The occupation of 3a₁ in plumbane from energy bounds alone

Plumbane, PbH₄, is a regular tetrahedron with twofold axes x, y and z. It has Pb–H = 1.77 Å. Ĥ is the Coulomb Hamiltonian of 8 electrons (18 more are frozen) in 8 orbitals: 2a₁² 3t₂⁶ of Hartree–Fock (RHF) in def2-TZVP (whose core potential replaces a further 60 electrons, not counted in the labels), and the span of their 4 most occupied MP2 natural virtuals. Its rounded integrals define a finite-basis problem, not the continuum one. Energies are in mEh, with totals counted from E(RHF) = −194.075 Eh. The Fock levels are 2a₁ −712, 3t₂ −430, 3a₁ 257 and 4t₂ 351. Percentages are uncertified weights of vectors in excitations i → a of the RHF determinant (only the largest are listed).

ψ is the lowest of 468 ¹A states (in D₂), and A is the occupation of 3a₁, the number of electrons in that orbital. Operators are projected on these states. Enclose ⟨A⟩ in ψ from the concavity of the lowest energy of Ĥ + λA, using a sharp floor under the second level and these trial states, found anew at each λ in fixed orbitals: Ritz vectors in the Hartree–Fock determinant's Krylov spaces. Bounds are rounded outwards. Widths are taken from the printed bounds; other table entries, intermediate steps and diagnostics use unrounded values.

As exceptions, the worked example's bounds on ⟨A⟩, its δ, each λ* and ratios quoted in the text come from the printed numbers. The Ritz bound U is rounded up, and Temple's L down.

The RHF value is 0. A's spectrum lies between A₋ = 0 and A₊ = 2. With ψ as a trial state, the lowest ¹A level of Ĥ + λA obeys E₀(λ) ≤ E₀(0) + λ⟨A⟩. So ⟨A⟩ is enclosed by a Ritz bound U ≥ E₀(0) and Temple's L = E − σ²/(β − E) ≤ E₀(±λ), where E and σ are a trial state's mean energy and spread. β is the second level (at λ = 0, 79% 3t₂ → 4t₂) rounded down, and is proved by an untimed Cholesky factorization after lifting the lowest state. λ is in mEh.

Krylov 4 (4 functions) has U = −59.331. At λ = 50, L = −57.0499 − 10.492²/(438 + 57.0499) ≈ −57.273, so ⟨A⟩ ≥ (−57.273 + 59.331)/50 ≈ 0.041. At λ = −50, L = −61.9682 − 15.176²/(413 + 61.9682) ≈ −62.454, so ⟨A⟩ ≤ (−59.331 + 62.454)/50 ≈ 0.063.
λ | E | σ | β | L | ⟨A⟩
−200 | −73.261 | 32.9 | 260 | −76.501 | ≤ 0.086
−100 | −65.061 | 19.4 | 385 | −65.896 | ≤ 0.066
−50 | −61.968 | 15.2 | 413 | −62.454 | ≤ 0.063
−20 | −60.338 | 13.3 | 424 | −60.704 | ≤ 0.069
−10 | −59.827 | 12.8 | 426 | −60.163 | ≤ 0.084
0 | −59.331 | 12.3 | 429 | −59.640 | –
10 | −58.849 | 11.8 | 431 | −59.135 | ≥ 0.019
20 | −58.381 | 11.4 | 433 | −58.647 | ≥ 0.034
50 | −57.050 | 10.5 | 438 | −57.273 | ≥ 0.041
100 | −55.052 | 9.67 | 445 | −55.240 | ≥ 0.040
200 | −51.712 | 9.91 | 455 | −51.906 | ≥ 0.037

Summed over excited states, the uncertified curvature −E₀″(0) is χ = 2×0.0706²/540 (69% 3t₂ → 4t₂) + 2×0.0797²/647 (54% 2a₁ → 3a₁) + 2×0.200²/920 (36% 3t₂² → 3a₁²) + 2×0.112²/1189 (29% 2a₁ 3t₂ → 3a₁ 4t₂) + … ≈ 0.000157. If the uncertainty δ = U − L(0) = 0.309 and χ stayed constant, ±λ would give a width of 2δ/λ + χλ, which is least, 0.020, at λ* = √(0.618/0.000157) ≈ 63. Of the actual 0.022, rounding aside, about 41% comes from the errors of L, 37% from curvature and the rest from the error of U. Upper bounds E cannot replace L: doing so at λ = ±10 would claim [0.04821, 0.04962], and miss the true 0.05005.

For each trial space, trying round λ in a range set by λ*, the excitation gap and A's spread, and with the width in units of 0.0501, the distance from RHF's 0 to the uncertified true 0.0501:
trial | dimension | ms each | δ | λ* | best λ tried | lower | upper | width
RHF | 1 | <0.1 | 140 | 1300 | 2000, −200 | A₋ | 1.2 | 24
Krylov 2 | 2 | 0.3 | 16 | 450 | 1000, −200 | 0.00 | 0.24 | 4.8
Krylov 4 | 4 | 0.6 | 0.31 | 63 | ±50 | 0.041 | 0.063 | 0.44
Krylov 6 | 6 | 0.9 | 0.024 | 17 | ±20 | 0.0475 | 0.0531 | 0.11
Krylov 8 | 8 | 1 | 0.0013 | 4.1 | ±5 | 0.0494 | 0.0508 | 0.028

From Krylov 4 to Krylov 8, δ shrinks 240-fold and the width 16-fold. The largest changes of occupation from RHF are 2a₁ −0.013, 3t₂ −0.108, 3a₁ +0.050 and 4t₂ +0.071 (uncertified).

Varying Pb–H, with new orbitals but λ kept near its best value above, Krylov 8 gives:
Pb–H | RHF value | β − U | δ | λ | lower | upper
1.50 Å | 0 | 583 | 0.0011 | ±5 | 0.02090 | 0.02156
1.77 Å | 0 | 488 | 0.0013 | ±5 | 0.0494 | 0.0508
2.10 Å | 0 | 318 | 0.019 | ±10 | 0.130 | 0.141
2.40 Å | 0 | 177 | 0.16 | ±10 | 0.275 | 0.327
2.80 Å | 0 | 79 | 0.78 | ±20 | 0.51 | 0.67

So ⟨A⟩ rises at each step from 1.50 Å to 2.80 Å.